LiHe⁴⁺ at a bond length of 2, lowest δ state: a short moment bootstrap, with its complete proof

An electron moves around two fixed nuclei on the z axis: A, of charge 3, at z = −1, and B, of charge 2, at z = 1. Its distances are a from A and b from B. E is the lowest level with angular momentum 2 about the z axis. In atomic units, without the constant Coulomb energy between A and B,
  H = −∇²/2 + V, with V = −3/a − 2/b.
A large variational calculation gives a computed E, which guides the searches but is not used in the proofs. The task is to bound E from both sides without a basis set, by a proof that can be checked by hand.

Use the prolate spheroidal coordinates λ = (a + b)/2 and μ = (a − b)/2, and let p = λ² − μ², so that λ ≥ 1, −1 ≤ μ ≤ 1 and V = μ/p − 5λ/p. The lowest state is unique and has no nodes beyond those that its symmetry forces, so it is χ times a function of λ and μ, where χ = (x + iy)². As ∇²χ = 0, ∇²(χf) = χΔf, where Δf = ∇²f + 2∇χ·∇f/χ. Then
  |∇λ|² = (λ² − 1)/p, |∇μ|² = (1 − μ²)/p, ∇λ·∇μ = 0, Δλ = 6λ/p, Δμ = −6μ/p.

Let ψ be the lowest state, ⟨X⟩ the mean of X with weight |ψ|², and g = ∇ ln(ψ/χ). For any function f, ⟨f(H − E)⟩ = 0, which after integrating by parts reads
  ⟨f|g|²/2 + f(V − E) − Δf/4⟩ = 0.
For any vector field Y, integrating by parts gives
  ⟨Y·g + div Y/2⟩ = 0,
where div includes the weight |χ|², so that div(h∇v) = ∇h·∇v + hΔv. Here Y and ∇f must stay bounded near the charges, have no jumps, and grow at most like a power, so that no boundary term is left. The bootstrap keeps a few of these identities, forgets that they come from a wave function, and allows any probability distribution of the configuration and of g that satisfies them. The bound is the lowest energy of any allowed distribution. An identity that this distribution already satisfies can't improve it alone. One that it violates may not either, if other distributions tie with it. To prove a bound, add the identities with multipliers, so that f and Y become sums. Completing the square in g gives
  ⟨f(V − E) − Δf/4 + div Y/2 − |Y|²/(2f)⟩ ≤ 0, provided that f ≥ 0.
So if the function in these brackets is nowhere negative with E₀ in place of E, then (E − E₀)⟨f⟩ ≥ 0, and E ≥ E₀. “Proved” means that this was verified rigorously for all configurations by Bernstein subdivision. Proved bounds are rounded outwards, the window comes from the printed bounds, and its percentage is rounded up. Limits are for ε → 0⁺, and a vanishing probability can still add to a mean that is large there. The distributions are rounded, so they meet even the kept identities only to within about 3% of their terms.

Each round scans a list of 10 simple identities for single additions, taking each f with its matching Y. It also looks for groups, by adding all the identities up to some degree and, if they gain, dropping the least useful in turn. It sets aside additions that gain too little, are numerically doubtful, or would bring more than 6 new identities or 10 in all. Of the rest it keeps the one with the largest estimate of ln(old gap/new gap)/(n + 1), even if another has a better bound. Here n is the number of identities added, and the gap is to the computed E. Any other additions shown are picked afterwards, and only if their bounds are worse and don't nearly tie. The tests on the distributions also come afterwards, and play no part in the choice.

Start with (1) and (2):
  (1) f = 1: ⟨|g|²⟩/2 + ⟨μ/p⟩ − 5⟨λ/p⟩ − E = 0.
  (2) Y = ∇λ: ⟨∇λ·g⟩ + 3⟨λ/p⟩ = 0.
With f = 1 and Y = 2∇λ, E ≥ −2 is proved.
The allowed distribution with the lowest energy is about this one (computed), which no wave function has:
  probability 1 at λ = 1/ε + 1, μ = 0 (far away, in the midplane), with g = −2∇λ
  probability 1.3ε at λ = 1, μ = ε − 1 (at A), with g = −2∇λ

Round 1. Some of the candidate identities, tested on this distribution with E = −2:
  (3) f = λ²: ⟨λ²|g|²⟩/2 + ⟨1/p⟩/2 − 7⟨λ²/p⟩/2 − 5⟨λ³/p⟩ + ⟨λ²μ/p⟩ − E⟨λ²⟩ = 0.
    Here the left side tends to +∞.
  (4) Y = λ²∇λ: ⟨λ²∇λ·g⟩ + 4⟨λ³/p⟩ − ⟨λ/p⟩ = 0.
    Here the left side tends to −∞.
  (5) Y = μ∇μ: ⟨μ∇μ·g⟩ + ⟨1/p⟩/2 − 7⟨μ²/p⟩/2 = 0.
    Here the left side is 0 + 0.33 − 2.28 ≈ −1.95.
  (6) Y = ∇μ: ⟨∇μ·g⟩ − 3⟨μ/p⟩ = 0.
    Here the left side is 0 + 1.95 ≈ 1.95.
  (7) Y = μ∇λ: ⟨μ∇λ·g⟩ + 3⟨λμ/p⟩ = 0.
    Here the left side is 0 − 1.95 ≈ −1.95.
Adding identities to those kept so far would give (computed):
  (3) and (4): E ≥ −1.70
  (5): E ≥ −1.24
  (6): E ≥ −1.39
  (5) and (6): E ≥ −1.18
  (7): no gain (meaning under about 1% of what is left to gain)
Keep (5) and (6). The optimum is near f = 1 and Y = 1.45∇λ + (0.361 − 0.341μ)∇μ.
The search goes on, and adds identities in three more rounds. A short proof is then sought for each round in turn, from the last back, and this is the latest round that gives one. The best bound proved along the way, by Bernstein subdivision, is E ≥ −1.16889, with f = 1 − 0.011λ − 0.09μ + 0.0027λ² and Y = (1.31505 + 0.054λ − 0.13μ − 0.004λ²)∇λ + (0.313 − 0.353μ)∇μ.

For a short proof, settle for E₀ = −1.184. Try larger and larger scales for the multipliers, rounding them to whole numbers one at a time and optimizing the rest again. The shortest proof found has f = 50 and Y = 72∇λ + (18 − 17μ)∇μ. Then
  Δf = 0
  div Y = −(17 − 432λ + 108μ − 119μ²)/p
  |Y|² = 5184(λ² − 1)/p + (1 − μ²)(18 − 17μ)²/p
  U = f(V − E₀) − Δf/4 + div Y/2 = −0.1(85 + 340λ + 40μ − 592p − 595μ²)/p
No term of f is negative, so it remains to show that 2fU ≥ |Y|². Multiply by D = 5(λ² − μ²), which is positive:
  2DU = −85 − 340λ − 40μ + 592λ² + 3μ²
  D|Y|² = −24300 − 3060μ + 25920λ² − 175μ² + 3060μ³ − 1445μ⁴
  N = D(2fU − |Y|²) = 20050 − 17000λ + 1060μ + 3680λ² + 325μ² − 3060μ³ + 1445μ⁴
N/(Df²) is lowest near λ = 2.3, μ = −0.28, so try simple squares, including some that are small there, along with factors that can't be negative in any configuration, and choose among them by linear programming:
  N = 100(2 − λ)² + 396(7 − 3λ)² + 132(1 + 3μ)²(1 − μ)² + 108(1 + 3μ)²(1 − μ) + 4(1 + 63μ²)(1 − μ)² + 2 + 32λ + 16λ² + 9μ² + 5μ⁴
In the final forms, every term is a product of squares and of factors that are nonnegative in the allowed ranges, so N ≥ 0 everywhere, and E ≥ −1.184.

For an upper bound, try ψ = χP exp(−S), with S = αλ and P a polynomial. With the parameters optimized (computed), a constant polynomial gives −1.1561.
For one more term in it, 10 candidates are tried. The best, and a few of those that do clearly worse, would give:
  λ: −1.1563
  μ⁴: −1.1568
  λ²: −1.1563
  μ: −1.1650
  λμ: −1.1632
Keep μ.
The other nine are tried for the next term, and are listed in the same way:
  μ⁴: −1.1662
  λ²: −1.1652
  μ²: −1.1667
Keep μ².

Take S = 13λ/9 and P = 5 − 2μ + μ². By the variational principle E ≤ ⟨WP² + |∇P|²/2⟩/⟨P²⟩, where ⟨X⟩ is now the mean of X with weight |χ|² exp(−2S). Here
  W = V + ΔS/2 − |∇S|²/2 = (169 − 108λ + 162μ − 169λ²)/(162p)
  P² = 25 − 20μ + 14μ² − 4μ³ + μ⁴
  |∇P|²/2 = 2(1 − 2μ + 2μ³ − μ⁴)/p
The volume element times |χ|² is proportional to (1 − μ²)²(λ² − 1)²(λ² − μ²), with μ from −1 to 1 and λ from 1 to ∞. Every integrand is then a polynomial times exp(−kλ), and the integrals Aₙ of λⁿ exp(−kλ) obey Aₙ = A₀ + nAₙ₋₁/k.
With the exact means, ⟨P²⟩ ≈ 26.9772 and ⟨WP² + |∇P|²/2⟩ ≈ −31.4719, which proves E ≤ −1.1666.

Together, −1.184 ≤ E ≤ −1.1666, a window of 0.0174. The continuum for this symmetry starts at 0, so the state is bound, and the window is at most 1.5% of its binding energy.